A particle in a wavy disc with the harmonics 4 and 5

A hard wall follows (ρ cos t, ρ sin t), with ρ = 1 − 0.1 cos 4t + 0.05 cos 5t. Bound the lowest eigenvalue λ of the continuum −∇² inside.

Bounds, including those on the sums u and v, are rounded outwards (lower ones down, upper ones up). Percentages come from the printed bounds.

The area is 1.00625π, so Faber–Krahn gives λ ≥ 5.747. In polar coordinates, these two sums solve −∇²ψ = k²ψ exactly, for k = 2.4 and 2.53:

u = J₀(2.4r) + 0.03 J₁(2.4r) cos θ − 0.06 J₃(2.4r) cos 3θ − 1.9 J₄(2.4r) cos 4θ + 3.5 J₅(2.4r) cos 5θ + 2.2 J₆(2.4r) cos 6θ + J₇(2.4r) cos 7θ − 200 J₈(2.4r) cos 8θ
v = J₀(2.53r) + 0.08 J₁(2.53r) cos θ + 0.01 J₂(2.53r) cos 2θ + 0.04 J₃(2.53r) cos 3θ − 1.7 J₄(2.53r) cos 4θ + 2.4 J₅(2.53r) cos 5θ + 1.7 J₆(2.53r) cos 6θ + 0.13 J₇(2.53r) cos 7θ − 110 J₈(2.53r) cos 8θ

Along the part of the wall that symmetry doesn't repeat, with each term rounded to four decimals and left out if that gives zero:

t | r | u on the wall | v on the wall
0° | 0.950 | 0.0664 + 0.0163 − 0.0106 − 0.1025 + 0.0451 + 0.0056 + 0.0004 − 0.0122 = 0.0085 | 0.0007 + 0.0416 + 0.0043 + 0.0080 − 0.1099 + 0.0392 + 0.0058 + 0.0001 − 0.0101 = −0.0203
15° | 0.963 | 0.0496 + 0.0156 − 0.0077 − 0.0537 + 0.0124 − 0.0001 + 0.0068 = 0.0229 | −0.0162 + 0.0396 + 0.0038 + 0.0058 − 0.0575 + 0.0108 + 0.0056 = −0.0081
30° | 1.007 | −0.0058 + 0.0134 + 0.0625 − 0.0507 − 0.0077 − 0.0005 + 0.0096 = 0.0208 | −0.0714 + 0.0336 + 0.0023 + 0.0667 − 0.0440 − 0.0080 − 0.0001 + 0.0079 = −0.0130
45° | 1.065 | −0.0754 + 0.0102 + 0.0096 + 0.1507 − 0.0532 + 0.0006 − 0.0293 = 0.0132 | −0.1396 + 0.0251 − 0.0072 + 0.1602 − 0.0460 + 0.0001 − 0.0241 = −0.0315
60° | 1.075 | −0.0873 + 0.0071 + 0.0139 + 0.0778 + 0.0393 + 0.0111 + 0.0005 + 0.0158 = 0.0782 | −0.1511 + 0.0174 − 0.0024 − 0.0103 + 0.0827 + 0.0339 + 0.0114 + 0.0001 + 0.0130 = −0.0053
75° | 0.998 | 0.0046 + 0.0040 + 0.0084 − 0.0607 + 0.0545 − 0.0006 + 0.0090 = 0.0192 | −0.0611 + 0.0102 − 0.0039 − 0.0063 − 0.0649 + 0.0473 − 0.0001 + 0.0074 = −0.0714
90° | 0.900 | 0.1327 − 0.0849 − 0.0041 − 0.0081 = 0.0356 | 0.0680 − 0.0041 − 0.0913 − 0.0043 − 0.0067 = −0.0384
105° | 0.902 | 0.1304 − 0.0044 − 0.0066 − 0.0427 − 0.0343 + 0.0003 + 0.0041 = 0.0468 | 0.0657 − 0.0112 − 0.0036 + 0.0050 − 0.0459 − 0.0299 + 0.0001 + 0.0034 = −0.0164
120° | 1.025 | −0.0283 − 0.0076 − 0.0126 + 0.0664 − 0.0318 + 0.0085 − 0.0003 + 0.0110 = 0.0053 | −0.0936 − 0.0189 − 0.0023 + 0.0094 + 0.0708 − 0.0275 + 0.0088 − 0.0001 + 0.0090 = −0.0444
135° | 1.135 | −0.1533 − 0.0092 − 0.0110 + 0.1859 + 0.0705 − 0.0010 − 0.0478 = 0.0341 | −0.2138 − 0.0218 + 0.0081 + 0.1965 + 0.0607 − 0.0002 − 0.0392 = −0.0097
150° | 1.093 | −0.1080 − 0.0121 + 0.0822 + 0.0732 − 0.0121 + 0.0009 + 0.0179 = 0.0420 | −0.1709 − 0.0292 + 0.0024 + 0.0872 + 0.0632 − 0.0125 + 0.0002 + 0.0147 = −0.0449
165° | 0.937 | 0.0833 − 0.0159 + 0.0073 − 0.0489 − 0.0110 + 0.0001 + 0.0055 = 0.0204 | 0.0178 − 0.0407 + 0.0037 − 0.0055 − 0.0524 − 0.0095 + 0.0045 = −0.0821
180° | 0.850 | 0.2009 − 0.0172 + 0.0081 − 0.0693 − 0.0270 + 0.0030 − 0.0002 − 0.0052 = 0.0931 | 0.1380 − 0.0450 + 0.0039 − 0.0062 − 0.0748 − 0.0236 + 0.0031 − 0.0043 = −0.0089

A fine grid with a bound on the second derivative proves u ≥ 0.0051 and v ≤ −0.0046 on the whole wall. As v(0) = 1, a nodal domain of v lies inside, so λ ≤ 2.53² = 6.4009. If u were negative somewhere inside, that nodal domain would have the level 2.4², and so by Faber–Krahn an area of at least 1.004π. For r ≤ 0.1, |Jₘ(x)| ≤ (x/2)ᵐ/m! gives u ≥ J₀(0.24) − 0.004 > 0. The remaining area 0.99625π is too small. So u is positive, and by Barta λ ≥ 2.4² = 5.76. Linear programs for the coefficients, which must leave a margin for the gaps in the grid, give:

highest order | lower | upper | gap/upper | time
0 | 4.43 | 8.01 | 45% | 0.2 s
1 | 4.71 | 7.30 | 35% | 0.5 s
2 | 4.72 | 7.22 | 35% | 0.4 s
4 | 5.44 | 6.66 | 18% | 0.6 s
7 | 5.79 | 6.36 | 9.0% | 0.8 s
11 | 5.95 | 6.20 | 4.0% | 1.1 s
17 | 6.030 | 6.122 | 1.5% | 1.7 s

The best lower bound, 6.030, beats Faber–Krahn by 4.9%.